Lower bounds from smaller clusters, for a negative biexciton with hole masses 10 and 1 and electron masses 10, 5 and 1.5

Five point charges move in continuous three-dimensional space, with H = Σ pᵢ²/2mᵢ + Σᵢ<ⱼ qᵢqⱼ/rᵢⱼ and ħ = 1. Particles 1 to 5 have charges +1, −1, −1, −1, +1 and masses 10, 10, 5, 1.5, 1. E is the bottom of the spectrum, at zero total momentum. Labels such as 12 name groups of particles. Bound E by splitting H.

Bounds are rounded outwards (lower ones down, upper ones up). Gaps, and percentages of them, come from the printed numbers.

If H is split into pieces, E is at least the sum of their ground energies. An attraction −g/r with kinetic energy νk²/2, where the momentum k is conjugate to the separation, has the ground energy −g²/(2ν). An isolated pair has ν = 1/mᵢ + 1/mⱼ:
attracting pairs | g | ν | energy alone
12 | 1 | 0.2 | −2.5
13 | 1 | 0.3 | −5/3
14 | 1 | 23/30 | −15/23
25 | 1 | 1.1 | −5/11
35 | 1 | 1.2 | −5/12
45 | 1 | 5/3 | −0.3

Drop the repulsions (15, 23, 24, 34) and divide each particle's kinetic energy equally among its attractions. Rounded down, the pairs get ν₁₂ = 1/12; ν₁₃ = 2/15; ν₁₄ = 11/30; ν₂₅ = 0.3833; ν₃₅ = 13/30; ν₄₅ = 2/3, so E ≥ −½[1/(1/12) + 1/(2/15) + 1/(11/30) + 1/0.3833 + 1/(13/30) + 1/(2/3)] ≥ −14.3220. Better, particle 1 gives all to 12; 2 gives all to 12; 3 gives all to 13; 4 gives 0.62 to 14 and 0.38 to 45; 5 gives 0.41 to 25, 0.42 to 35 and 0.17 to 45. Then ν₁₂ = ν₁₃ = 0.2; ν₁₄ = 0.4133; ν₂₅ = 0.41; ν₃₅ = 0.42; ν₄₅ = 0.4233, and E ≥ −½[2 × 1/0.2 + 1/0.4133 + 1/0.41 + 1/0.42 + 1/0.4233] ≥ −9.8010.

At zero total momentum p₁ can be eliminated, and any combination Σcₙpₙ with cⱼ − cᵢ = 1 (and c₁ = 0) is conjugate to the separation of i and j. A semidefinite program picks
k₁₂ = p₂ + 0.315p₃ + 0.377p₄ + 0.511p₅, ν₁₂ = 0.1891
k₁₃ = 0.161p₂ + p₃ + 0.229p₄ + 0.375p₅, ν₁₃ = 0.264
k₁₄ = 0.048p₂ + 0.057p₃ + p₄ + 0.174p₅, ν₁₄ = 0.531
k₂₅ = −0.065p₂ + 0.056p₃ + 0.133p₄ + 0.935p₅, ν₂₅ = 0.518
k₃₅ = 0.024p₂ − 0.153p₃ + 0.115p₄ + 0.847p₅, ν₃₅ = 0.535
k₄₅ = 0.011p₂ + 0.023p₃ − 0.514p₄ + 0.486p₅, ν₄₅ = 0.673
To three decimals, Σνk² is 0.2p₂² + 0.299p₃² + 0.766p₄² + 1.098p₅² + 0.2p₂·p₃ + 0.199p₂·p₄ + 0.2p₂·p₅ + 0.199p₃·p₄ + 0.2p₃·p₅ + 0.2p₄·p₅, and twice the kinetic energy is 0.2p₂² + 0.3p₃² + 0.767p₄² + 1.1p₅² + 0.2p₂·p₃ + 0.2p₂·p₄ + 0.2p₂·p₅ + 0.2p₃·p₄ + 0.2p₃·p₅ + 0.2p₄·p₅. Unrounded, the latter minus the former is positive semidefinite. So E ≥ −½[1/0.1891 + 1/0.264 + 1/0.531 + 1/0.518 + 1/0.535 + 1/0.673] ≥ −8.1225.

A triple can also keep part of a repulsion. Each takes a positive part of the kinetic form, which fixes its three ν (rounded here, with their shares of the isolated values; the rest of each is spent in triples that lack that pair). Its energy is at least inf (hφ)/φ for its Hamiltonian h and any φ > 0 (Barta). Here log φ is a polynomial of 255 terms in compactified distances, and Bernstein expansions verify the infimum. With optimized shares:
123: potential −0.55/r₁₂ − 0.78/r₁₃ + 0.77/r₂₃, with ν₁₂ = 0.1077 (54%), ν₁₃ = 0.2162 (72%), ν₂₃ = 0.1075 (36%). Its pair 13 alone would have −1.407, and the triple is above −1.42096.
124: potential −0.23/r₁₂ − 0.75/r₁₄ + 0.73/r₂₄, with ν₁₂ = 0.04577 (23%), ν₁₄ = 0.48668 (63%), ν₂₄ = 0.29822 (39%). Its pair 14 alone would have −0.5779, and the triple is above −0.58813.
134: potential −0.08/r₁₃ − 0.18/r₁₄ + 0.22/r₃₄, with ν₁₃ = 0.02610 (8.7%), ν₁₄ = 0.13213 (17%), ν₃₄ = 0.04078 (4.7%). Its pair 13 alone would have −0.1226, and the triple is above −0.12370.
125: potential −0.22/r₁₂ − 0.63/r₂₅ + 0.62/r₁₅, with ν₁₂ = 0.04505 (23%), ν₂₅ = 0.36904 (34%), ν₁₅ = 0.15622 (14%). Its pair 25 alone would have −0.5377, and the triple is above −0.54765.
135: potential −0.14/r₁₃ − 0.27/r₃₅ + 0.28/r₁₅, with ν₁₃ = 0.05205 (17%), ν₃₅ = 0.19360 (16%), ν₁₅ = 0.04488 (4.1%). Its pair 13 alone would have −0.1883, and the triple is above −0.18918.
145: potential −0.07/r₁₄ − 0.09/r₄₅ + 0.1/r₁₅, with ν₁₄ = 0.06561 (8.6%), ν₄₅ = 0.10845 (6.5%), ν₁₅ = 0.00536 (0.49%). Its pair 45 alone would have −0.03734, and the triple is above −0.03769.
235: potential −0.18/r₂₅ − 0.19/r₃₅ + 0.23/r₂₃, with ν₂₅ = 0.1559 (14%), ν₃₅ = 0.1737 (14%), ν₂₃ = 0.0005 (0.17%). Its pair 35 alone would have −0.1039, and the triple is above −0.10420.
245: potential −0.19/r₂₅ − 0.24/r₄₅ + 0.27/r₂₄, with ν₂₅ = 0.1574 (14%), ν₄₅ = 0.2512 (15%), ν₂₄ = 0.0109 (1.4%). Its pair 25 alone would have −0.1147, and the triple is above −0.11498.
345: potential −0.54/r₃₅ − 0.67/r₄₅ + 0.78/r₃₄, with ν₃₅ = 0.4607 (38%), ν₄₅ = 0.7092 (43%), ν₃₄ = 0.0267 (3.1%). Its pair 35 alone would have −0.3165, and the triple is above −0.31730.
So E ≥ −1.42096 − 0.58813 − 0.12370 − 0.54765 − 0.18918 − 0.03769 − 0.10420 − 0.11498 − 0.31730 ≥ −3.4438.

From above, the separately calculated fragments 345 + 12 give E ≤ −2.9166, which 300 correlated Gaussians don't improve. Relative to that energy:
pieces | E ≥ | gap | seconds
pairs, equal shares | −14.3220 | 391% | –
pairs, tuned shares | −9.8010 | 236% | –
pairs, mixed momenta | −8.1225 | 178% | 0.05
triples | −3.4438 | 18% | 190
Thus −3.4438 ≤ E ≤ −2.9166, from the row for triples. Triples close 90% of the gap that pairs leave.

The rest is uncertified. The triples' own trial energies add up to −3.4060, so up to about 7.2% of their gap comes from bounding them, and the rest from the splitting. With the repulsions dropped, the best triples would give about −7.92. The last column is the loss, relative to |E|, of the best splitting without that triple and its copies.
triple | loss without it
123 | 46%
124 | 13%
134 | 1.4%
125 | 11%
135 | 3.9%
145 | 0.66%
235 | 3.2%
245 | 2.6%
345 | 9.5%